Weighted clusters for the spin-1/2 Heisenberg model on the bond-decorated dice lattice, J = (0.2, 1)

Spins 1/2 sit on the infinite dice lattice with an extra site on every bond. Its 2D cell has nine sites (A, B1, B2, C1 to C6), and C1(1,0) is C1 shifted by (1,0) cells. Each cell's twelve bonds form two symmetry classes:
class 1, J₁ = 0.2: B1–C1, B1–C2, B1–C3, B2–C4, B2–C5, B2–C6 (making three-arm stars)
class 2, J₂ = 1: A–C1(1,0), A–C2, A–C3(0,1), A–C4, A–C5(1,−1), A–C6(1,0) (making six-arm stars)
H = Σ J Sᵢ·Sⱼ counts each bond once, with ħ = 1. Bound the ground-state energy per site, e.

Bounds are rounded outwards (lower ones down, upper ones up). Unless stated otherwise, gaps and percentages come from the printed numbers.

Let c₁, c₂ be the means of ⟨S·S⟩ over each class. Then e = (2/15)c₁ + (2/3)c₂. Adding angular momenta shows 3c₁ ≥ −5/4 on a three-arm star (B1, C1, C2, C3) and 6c₂ ≥ −2 on a six-arm star (A, C2, C4, C1(1,0), C3(0,1), C6(1,0), C5(1,−1)). Multiplying by 2/45 and 1/9 and summing gives e ≥ −0.2778.

Any state bounds e from above. These repeat a unit along the given cell vectors, perhaps with commuting or disjoint gates on top, so that interval arithmetic can evaluate them on the infinite lattice.
optimized unit | repeated by | e ≤
nine unentangled spins | (1,0) (0,1) | −0.2 + 10⁻⁶
nine spins with 12 commuting gates exp(−iθSᶻSᶻ), one a bond, in local axes | (1,0) (0,1) | −0.2609
one 16-site and one 11-site cluster | (1,1) (1,−2) | −0.2591
one 16-site and one 11-site cluster joined by six 4-site gates | (1,0) (1,−3) | −0.2642

For Anderson's cluster bound, spread one cell's total couplings, 1.2 for c₁ and 6 for c₂, over the matching terms in a cluster, to make an operator W. Averaged over its symmetry copies, ⟨W⟩ = 9e in the ground state, so e ≥ λ/9 for its lowest eigenvalue λ. The weights can be tuned, and other terms added with weights that cancel over equivalent places, since neither changes that average. These are six of 43 clusters tried with tuned weights, each the best trade-off of bound and simplicity in its size range, except V, picked as a weaker contrast:
I, C1 with its two neighbours and two further sites: C1, A(−1,0), B1, C6, C5(0,−1)
II, A with its six neighbours and one further site: A, C1(1,0), C2, C3(0,1), C4, C6(1,0), C5(1,−1), B1(1,0)
III, C1 with its two neighbours and eight further sites: C1, A(−1,0), B1, C4(−1,0), B2(−1,0), C6, C5(0,−1), C2(−1,0), C3(−1,1), C2, C3
IV, C1 with its two neighbours and ten further sites: C1, A(−1,0), B1, C4(−1,0), B2(−1,0), C6, C5(0,−1), C2(−1,0), C3(−1,1), C2, C3, B1(−1,0), B1(−1,1)
V, A with its six neighbours and six further sites: A, C2, C4, C1(1,0), C3(0,1), C6(1,0), C5(1,−1), B1, B2, B1(1,0), B1(0,1), B2(1,0), B2(1,−1)
VI, an octagon with eight of its ten neighbours: A, C2, B1, C1, A(−1,0), C6, B2, C4, C3(0,1), C5(0,−1), C3(−1,1), C5(1,−1), C1(1,0), C2(−1,0), C4(−1,0), C6(1,0)

The table has certified lower bounds on e, with the number of free weights in brackets. The gap is from a row's best bound to the best trial state's energy, relative to that energy's magnitude, 0.2642.
cluster | sites | bonds by class | equal weights | tuned weights | added pair terms | added four-site terms | gap | seconds
I | 5 | 1+3 | −0.3525 | −0.3466 (1) | none free | none free | 31% | <0.1
II | 8 | 1+6 | −0.3032 | −0.2954 (3) | −0.2810 (9) | −0.2807 (52) | 6.2% | 0.3
III | 11 | 4+6 | −0.2768 | −0.2734 (5) | −0.2688 (16) | −0.2687 (131) | 1.7% | 41
IV | 13 | 6+6 | −0.2764 | −0.2727 (6) | −0.2686 (24) | not run | 1.7% | 4
V | 13 | 6+6 | −0.2777 | none free | none free | none free | 5.1% | 0.2
VI | 16 | 4+12 | −0.2771 | −0.2759 (2) | −0.2704 (10) | not run | 2.3% | 20
On IV, tuned weights close 30% of the gap from −0.2764 and added pair terms 34%. The 11 sites of III beat the 13 of V by 0.009.

Number the sites of IV from 1 to 13. Each row's terms share its weight evenly.
for | terms | equal weight | mean in a ground state of that W | tuned weight
c₁ | 1–3 | 0.2 | −0.260 | 0.46
c₁ | 3–10, 3–11 | 0.4 | −0.465 | 0.51
c₁ | 4–5 | 0.2 | −0.505 | 0.08
c₁ | 8–12, 9–13 | 0.4 | −0.505 | 0.15
c₂ | 1–2 | 1 | −0.329 | 1.15
c₂ | 2–4 | 1 | −0.311 | 0.99
c₂ | 2–6, 2–7 | 2 | −0.343 | 1.89
c₂ | 2–8, 2–9 | 2 | −0.311 | 1.97
Equal weights let c₁ be −0.505 on 4–5 but −0.260 on the equivalent 1–3. Tuning gives these two terms the weights 0.080 and 0.46, and both means become −0.403 in a mixture of the tuned W's lowest states. For total Sᶻ = 1/2, 3/2, 5/2, 7/2, 9/2, W's lowest levels are −2.4536, −2.4536, −2.4214, −2.3756, −2.3166, and no other sector goes below the least of them. With these rounded weights, interval Cholesky factorization proves W ≥ −2.4537, so e ≥ −0.2727.

That optimum still tells apart operators that the lattice makes equivalent. Added terms equalize the sets (a), (b) and (c) in turn, each the best of up to four tried, using eight of the 18 further free weights.
set | added terms | mean just before its turn | weight
(a) | S·S on 2–3 | 0.170 | −0.474
(a) | S·S on 2–5 | 0.239 | 0.053
(a) | S·S on 2–12, 2–13 | 0.239 | 0.421
(b) | S·S on 1–12, 1–13 | −0.231 | −0.043
(b) | S·S on 3–8, 3–9 | −0.225 | 0.023
(b) | S·S on 5–6, 5–7 | −0.255 | 0.026
(b) | S·S on 8–13, 9–12 | −0.224 | −0.006
(c) | S·S on 1–8, 1–9 | 0.233 | −0.76
(c) | S·S on 4–6, 4–7 | 0.239 | 0.643
(c) | S·S on 6–7 | 0.250 | 0.309
(c) | S·S on 8–9 | 0.233 | −0.192
The eight earlier weights are now 0.354, 0.49, 0.013, 0.343, 0.98, 1.001, 1.953, 2.066. With this rounding, W ≥ −2.4216, so e ≥ −0.2691, a gain of 0.0036. With unrounded weights, the three steps bring 72.5%, 3.7% and 23.8% of the gain. The table's −0.2686 comes from a separate certificate, with all 24 free weights tuned to seven decimals.

The best lower bound is the table's entry for IV with added pair terms, whose certificate isn't printed. So −0.2686 ≤ e ≤ −0.2642, which is 0.0642 to 0.0686 below the unentangled state's −0.2. Quantum Monte Carlo on 900 sites at temperature 1/40 gives an uncertified −0.2649 ± 0.0001, 84% of the way from the lower bound to the upper.
uncertified mean | optimum of cluster IV | best trial state | difference × coefficient in e
c₁ | −0.3720 | −0.3557 | 0.0022
c₂ | −0.3284 | −0.3253 | 0.0021
The last column adds up to 0.0043, which differs from cluster IV's gap of 0.0044 owing to rounding.

Retuning cluster IV, without added terms, at other values of J₁ gives these bounds, beside its uncertified means:
J₁ | e ≥ | c₁ | c₂
−0.4 | −0.2861 | 0.24 | −0.33
−0.2 | −0.2541 | 0.24 | −0.33
0 | −0.2223 | −0.02 | −0.33
0.4 | −0.3269 | −0.41 | −0.33
0.6 | −0.3817 | −0.41 | −0.33
1 | −0.4916 | −0.41 | −0.32
Used as a trial state at another J₁, the original ground state has energy e + ((2/3)c₁)(J₁ − 0.2), which can't be below that row's bound. Since e ≤ −0.2642, J₁ = 1 gives c₁ ≥ (−0.4916 + 0.2642)/(8/15) ≥ −0.427 and J₁ = 0 gives c₁ ≤ (−0.2223 + 0.2642)/(−2/15) ≤ −0.314.